Which solvable potential comes closest to a potential that changes its power?

In the continuum in three dimensions, H = −∇² + V(r) (ħ = 1, mass ½), with V(r) = 30r√(1 + r²). With n radial nodes, bound the levels (n = 0, ℓ = 0), (n = 0, ℓ = 1), (n = 1, ℓ = 0) and (n = 2, ℓ = 0) by pointwise comparison with solvable potentials. Errors, in brackets, are relative to the kinetic energy.

Bounds are rounded outwards (lower ones down, upper ones up). Errors and the gap come from the printed numbers.

Let U be V plus the centrifugal term. If U − W ≥ c everywhere, min–max puts each level above c plus W's level, and U − W ≤ c puts it below. Each c is proved in interval arithmetic, for rounded parameters. Only some of the forms tried are listed. On each side the last is the best, leaving aside any that barely improves on a simpler one. Errors are measured from the middle of the node count's interval.

For n = 0, ℓ = 0, U = 30r√(1 + r²), and a validated node count gives 24.858 < E < 24.859, with a kinetic energy near 9.48.
- The Coulomb form, W = s(s − 1)/r² − b/r, has the level −b²/(2n + 2s)². With s = 1 and b = 5.23: W = −5.23/r and U − W ≥ 25.958, tightest at r ≈ 0.38. Adding −(5.23/2)² ≈ −6.8382 gives E ≥ 19.11 (61%).
- The pseudoharmonic form, W = s(s − 1)/r² + b²r², has the level b(4n + 2s + 1). With s = 0.84 and b = 5.47: W = −0.1344/r² + 29.9209r² and U − W ≥ 8.01, tightest at r ≈ 0.25. Adding 5.47·2.68 ≈ 14.6596 gives E ≥ 22.66 (23%).
- The Pöschl–Teller form, W = α²s(s − 1)/sinh²(αr) − α²b(b + 1) sech²(αr), has the level −α²(b − s − 2n)² if b > s + 2n. With α = 0.86, s = 0.95 and b = 9.27: W = −0.035131/sinh²(0.86r) − 70.41206484 sech²(0.86r) and U − W ≥ 75.651, tightest at r ≈ 0.20 and 0.63. Adding −(0.86·8.32)² ≈ −51.197 gives E ≥ 24.45 (4.3%).
- From below, the search found no gain from moving s away from 1 in the Coulomb form.
- Oscillator, with s = 1 and b = 6.39: W = 40.8321r² and U − W ≤ 6.567, tightest at r ≈ 0.49. Adding 6.39·3 ≈ 19.170 gives E ≤ 25.74 (9.3%).
- From above, the search found no gain from moving s away from 1 in the oscillator form.
The gap is 14%. This is how far the two best curves lie from U:
r | 0.12 | 0.25 | 0.43 | 0.65 | 0.9
probability inside r | 2% | 16% | 50% | 85% | 98%
Pöschl–Teller, below | 0.93 | 0.08 | 0.23 | 0.004 | 1.45
oscillator, above | 3.53 | 1.39 | 0.07 | 0.56 | 3.32

For n = 0, ℓ = 1, U = 30r√(1 + r²) + 2/r², and a validated node count gives 37.458 < E < 37.459, with a kinetic energy near 14.9.
- Pseudoharmonic, with s = 1.78 and b = 5.47: W = 1.3884/r² + 29.9209r² and U − W ≥ 11.732, tightest at r ≈ 0.49. Adding 5.47·4.56 ≈ 24.943 gives E ≥ 36.67 (5.3%).
- Pöschl–Teller, with α = 0.44, s = 1.93 and b = 31.7: W = 0.34749264/sinh²(0.44r) − 200.683824 sech²(0.44r) and U − W ≥ 208.899, tightest at r ≈ 0.37 and 0.83. Adding −(0.44·29.77)² ≈ −171.579 gives E ≥ 37.32 (0.93%).
- Oscillator, with s = 2 and b = 5.98: W = 2/r² + 35.7604r² and U − W ≤ 8.149, tightest at r ≈ 0.65. Adding 5.98·5 ≈ 29.900 gives E ≤ 38.05 (4.0%).

For n = 1, ℓ = 0, U = 30r√(1 + r²), and a validated node count gives 48.457 < E < 48.458, with a kinetic energy near 20.2.
- Oscillator, with s = 1 and b = 5.47: W = 29.9209r² and U − W ≥ 0, tightest at r = 0. Adding 5.47·7 ≈ 38.29 gives E ≥ 38.2 (51%).
- Pseudoharmonic, with s = 0.84 and b = 5.47: W = −0.1344/r² + 29.9209r² and U − W ≥ 8.01, tightest at r ≈ 0.25. Adding 5.47·6.68 ≈ 36.54 gives E ≥ 44.5 (20%).
- Pöschl–Teller, with α = 0.53, s = 0.95 and b = 23.1: W = −0.01334275/sinh²(0.53r) − 156.379839 sech²(0.53r) and U − W ≥ 161.913, tightest at r ≈ 0.18 and 0.93. Adding −(0.53·20.15)² ≈ −114.052 gives E ≥ 47.86 (3.0%).
- Oscillator, with s = 1 and b = 5.81: W = 33.7561r² and U − W ≤ 9.15, tightest at r ≈ 0.77. Adding 5.81·7 ≈ 40.67 gives E ≤ 49.9 (7.1%).

For n = 2, ℓ = 0, U = 30r√(1 + r²), and a validated node count gives 71.179 < E < 71.180, with a kinetic energy near 31.0.
- Oscillator, with s = 1 and b = 5.47: W = 29.9209r² and U − W ≥ 0, tightest at r = 0. Adding 5.47·11 ≈ 60.17 gives E ≥ 60.1 (36%).
- Pseudoharmonic, with s = 0.84 and b = 5.47: W = −0.1344/r² + 29.9209r² and U − W ≥ 8.01, tightest at r ≈ 0.25. Adding 5.47·10.68 ≈ 58.42 gives E ≥ 66.4 (15%).
- Pöschl–Teller, with α = 0.38, s = 0.96 and b = 43.5: W = −0.00554496/sinh²(0.38r) − 279.5223 sech²(0.38r) and U − W ≥ 284.85, tightest at r ≈ 0.16 and 1.2. Adding −(0.38·38.54)² ≈ −214.482 gives E ≥ 70.36 (2.6%).
- Oscillator, with s = 1 and b = 5.65: W = 31.9225r² and U − W ≤ 10.51, tightest at r ≈ 0.98. Adding 5.65·11 ≈ 62.15 gives E ≤ 72.7 (4.9%).

By these comparisons, the step from (n = 0, ℓ = 1) up to (n = 1, ℓ = 0) is between 9.8 and 12.6, which proves their order.